An electron in a fourfold-symmetric island with 10 facets

In nm, the crystal is cut out by z ≥ 0, z ≤ 4, x + z ≤ 6 and x + y + z ≤ 10, with their images under x → −x, y → −y and x ↔ y. Bound the lowest eigenvalue λ of the continuum −∇² with hard walls, and the confinement energy 38.1λ/m meV for an effective mass of m = 0.2 electron masses.

Bounds are rounded outwards (lower ones down, upper ones up). Gaps, percentages and energies in meV come from the printed bounds.

facet | copies | corners | area | distance from (0, 0, 5/2) | copies×area/distance
z = 0 | 1 | (−6, −4, 0), (−4, −6, 0), (4, −6, 0), (6, −4, 0), (6, 4, 0), (4, 6, 0), (−4, 6, 0), (−6, 4, 0) | 136 | 5/2 | 272/5
z = 4 | 1 | (−2, −2, 4), (2, −2, 4), (2, 2, 4), (−2, 2, 4) | 16 | 3/2 | 32/3
x + z = 6 | 4 | (6, −4, 0), (6, 4, 0), (4, 4, 2), (2, 2, 4), (2, −2, 4), (4, −4, 2) | 28√2 | 7√2/4 | 64
x + y + z = 10 | 4 | (6, 4, 0), (4, 6, 0), (4, 4, 2) | 2√3 | 5√3/2 | 16/5

The volume is 340/3 + 8 + 392/3 + 20 = 272, and a ball of that volume has a lower level (Faber–Krahn), so λ ≥ 0.6109. A trial state that is constant on scaled copies of the surface gives λ ≤ π²Σ(area/distance)/(3×volume) ≈ π²×132.27/(3×272.00), at most 1.600.

The section at height z has the area S = 136 − 40z + 2z² for 0 ≤ z ≤ 2 and 144 − 48z + 4z² for 2 ≤ z ≤ 4. By Faber–Krahn in the plane it costs at least V = (2.4048255…)²π/S, so the lowest level of −f″ + Vf is a lower bound. With each slab's least V, integrate −f″ + Vf = 0.905f downwards from f(4) = 0:

down to z | largest S | V ≥ | −f′/f
3.75 | 20.25 | 0.897 | 4.00
3.5 | 25.00 | 0.726 | 1.97
3.25 | 30.25 | 0.600 | 1.27
3 | 36.00 | 0.504 | 0.884
2.75 | 42.25 | 0.430 | 0.625
2.5 | 49.00 | 0.370 | 0.423
2.25 | 56.25 | 0.322 | 0.248
2 | 64.00 | 0.283 | 0.086
1.75 | 72.13 | 0.251 | −0.079
1.5 | 80.50 | 0.225 | −0.256
1.25 | 89.13 | 0.203 | −0.464
1 | 98.00 | 0.185 | −0.734
0.75 | 107.1 | 0.169 | −1.13
0.5 | 116.5 | 0.155 | −1.85
0.25 | 126.1 | 0.144 | −3.87
0 | 136.0 | 0.133 | −248

With no node, λ ≥ 0.905. Among states even under x → −x and y → −y, Liu's Crouzeix–Raviart bound (9556 faces) puts the first two levels above 0.913 and 1.77. Given the second, Lehmann–Goerisch turns each Ritz upper bound into a lower one, here with polynomials on 66 tetrahedra:

degree | functions | lower | upper | gap/upper | time
2 | 78 | 0.986 | 1.065 | 7.4% | 20 ms
3 | 273 | 1.0286 | 1.0319 | 0.32% | 50 ms
4 | 660 | 1.03027 | 1.03063 | 0.035% | 0.1 s
6 | 2274 | 1.030470 | 1.030529 | 0.0057% | 0.5 s

With 1.030470 ≤ λ ≤ 1.030529, the energy is 196.304 to 196.316 meV, of which Faber–Krahn proves 59% and the slices 88%. The lowest level that is odd under x → −x lies in [1.5864, 1.5876], by the same method, so it is 105.89 to 106.14 meV higher.